The ground-state spin of spins 1 on an 8-site fragment of the face-centred cubic lattice

All 8 sites have spin s = 1. H = Σ J Sᵢ·Sⱼ over 17 bonds:
J = 1 on 1–2, 1–3, 1–4, 1–5, 2–4, 2–5, 2–6, 3–5, 3–7, 4–5, 4–6, 4–7, 4–8, 5–7, 5–8, 6–8, 7–8
Without diagonalizing, which total spin from 0 to 8 has the least energy E(S)? M is the total Sᶻ.

Bounds are rounded outwards (lower ones down, upper ones up). Differences and the percentage come from the printed bounds.

Lieb–Mattis fails on the loop 1–2–4–1, with its 3 antiferromagnetic bonds. A best collinear state turns 2, 3, 4, 8 down and frustrates 1–5, 2–4, 4–8, 5–7, for an energy −17 + 2×4 = −9 and |M| = 0.

S(A) sums the spins on the sites A, and a ⊗ b → c gives the sizes of two spins and of their sum. In a coupled state Sᵢ acts as gᵢS(A) (projection theorem), with g = 1 at first. Joining A to B adds the energy K times the product S(A)·S(B), where K = Σ J gᵢgⱼ over the bonds between them:
  Align S(1,5,6) to 3: g = 1/3, inner bonds 1×1 = 1.
  Align S(3,4,8) to 3: g = 1/3, inner bonds 1×1 = 1.
  S(1,5,6) with S₂, 3 ⊗ 1 → 2: product (6 − 12 − 2)/2 = −4, K = 3×1×(1/3) = 1, energy −4; g scales by (12 − 4)/6 = 4/3 and −1/3.
  S(1,2,5,6) with S₇, 2 ⊗ 1 → 3: product (12 − 6 − 2)/2 = 2, K = 1×(4/9) = 4/9, energy 8/9; g scales by (6 + 2)/12 = 2/3 and 1/3.
  S(1,2,5,6,7) with S(3,4,8), 3 ⊗ 3 → 0: product (0 − 12 − 12)/2 = −12, K = 7×1×(8/27)×(1/3) + 1×(−2/9)×(1/3) + 3×1×(1/3)×(1/3) = 77/81, energy −308/27.
So min E ≤ 2×1 − 4 + 8/9 − 308/27 = −338/27, with S = 0. A matrix-product state certifies E(0) ≤ −12.844. Any sector with a lower bound above that is out.

Split H − 2.7M into solvable pieces, whose minima add up to a lower bound. M′ is a piece's own M:
  0.2 S₁·S₂ − 0.3M′ is least at 1 ⊗ 1 → 1: 0.2×(−1) − 0.3×1 = −0.5; likewise S₇·S₈
  0.3 S₁·S₃ − 0.6M′ is least at 1 ⊗ 1 → 1: 0.3×(−1) − 0.6×1 = −0.9; likewise S₂·S₆, S₃·S₇ and S₆·S₈
  0.1 S₄·S(1,6,7) is least at 1 ⊗ 3 → 2: 0.1×(−4) = −0.4; likewise S₅·S(2,3,8)
  0.05 S(1,2,4)² − 0.1M′ is least at spin 0: 0.05×0 − 0.1×0 = 0; likewise S(1,2,5)², S(4,7,8)² and S(5,7,8)²
  0.2 S(1,3,5)² − 0.4M′ is least at spin 0: 0.2×0 − 0.4×0 = 0; likewise S(2,4,6)², S(3,5,7)² and S(4,6,8)²
  0.25 S(1,2,4,5)² − 0.5M′ is least at spin 0: 0.25×0 − 0.5×0 = 0; likewise S(4,5,7,8)²
  0.05 S(1,5)·S(2,3) − 0.1M′ is least at 2 ⊗ 2 → 1: 0.05×(−5) − 0.1×1 = −0.35; likewise S(1,6)·S(2,4), S(3,8)·S(5,7) and S(4,8)·S(6,7)
  0.25 S(1,7)·S(3,4) − 0.5M′ is least at 2 ⊗ 2 → 1: 0.25×(−5) − 0.5×1 = −1.75; likewise S(2,8)·S(5,6)
Bonds in several pieces get their full J: 0.5 + 0.2 + 2×0.1 + 2×0.05 = 1 on 1–2; 0.4 + 0.3 + 0.25 + 0.05 = 1 on 1–3; 0.5 + 0.25 + 2×0.1 + 0.05 = 1 on 1–4; 0.5 + 0.4 + 0.1 = 1 on 1–5; 2×0.4 + 0.1 + 2×0.05 = 1 on 3–5; 2×0.5 = 1 on 4–5 (and bonds equivalent by symmetry). The pieces' fields total 0.6 + 2×0.5 + 0.4 + 0.3 + 4×0.1 = 2.7 on 1, 2, 7, 8; 2×0.6 + 0.5 + 2×0.4 + 2×0.1 = 2.7 on 3, 6; 3×0.5 + 2×0.4 + 4×0.1 = 2.7 on 4, 5. Subtract the squares' s(s+1) terms, 10. The sum is −2×0.5 − 4×0.9 − 2×0.4 − 4×0.35 − 2×1.75 − 10 = −20.3, so at M = S, E(S) ≥ −20.3 + 2.7S. That reaches −12.844 at S ≈ 2.76, and excludes S ≥ 3.

A moment bound minimizes ⟨H⟩ requiring only ⟨O†O⟩ ≥ 0 for spin polynomials O of a given degree (at degree 3, scalars and vectors on connected sites), and that S² acts as S(S+1) in the moments used. Optimality adds two facts about a sector's lowest state: ⟨[H, Sᵢ·Sⱼ×Sₖ]⟩ = 0, and ⟨[O, [H, O]]⟩ ≥ 0 for O = Σ c Sᵢ·Sⱼ. Certified bounds on E(S) (costs are for S = 0), with a dash where one wasn't run:
S | multiplets | degree 1 (11 moments, <0.1 s) ≥ | degree 2 (135, <0.1 s) ≥ | + optimality (135, 0.1 s) ≥ | + degree 3 (851, 4 s) ≥ | trial ≤
0 | 91 | −18.001 | −12.922 | −12.895 | −12.849 | −12.844
1 | 232 | −17.446 | −12.304 | −12.264 | −12.148 | −12.135
2 | 280 | −16.200 | −10.926 | – | – | –
3 | 238 | −14.201 | −8.769 | – | – | –
At S = 0 the degree 3 minimization didn't converge, so that bound holds but may be needlessly low.
The spins not listed are already excluded.

Degree 1 removes none; degree 2 removes S = 1 and 2. E(0) is enclosed to 0.005 (0.039% of 12.844). So the ground state has S = 0, as the collinear state suggests. The lowest level of another spin lies between −12.148 + 12.844 = 0.696 and −12.135 + 12.849 = 0.714 higher. In H − hM, no higher spin crosses before h = 0.696.

Uncertified, symmetrized ⟨Sᵢ·Sⱼ⟩ at S = 0 in the last relaxation (trial state in brackets), for one bond of each symmetry class: −1.17 (−1.17) on 1–2, −1.35 (−1.35) on 1–3, −1.36 (−1.36) on 1–4, 0.84 (0.84) on 1–5, −1.08 (−1.08) on 3–5, −0.84 (−0.84) on 4–5.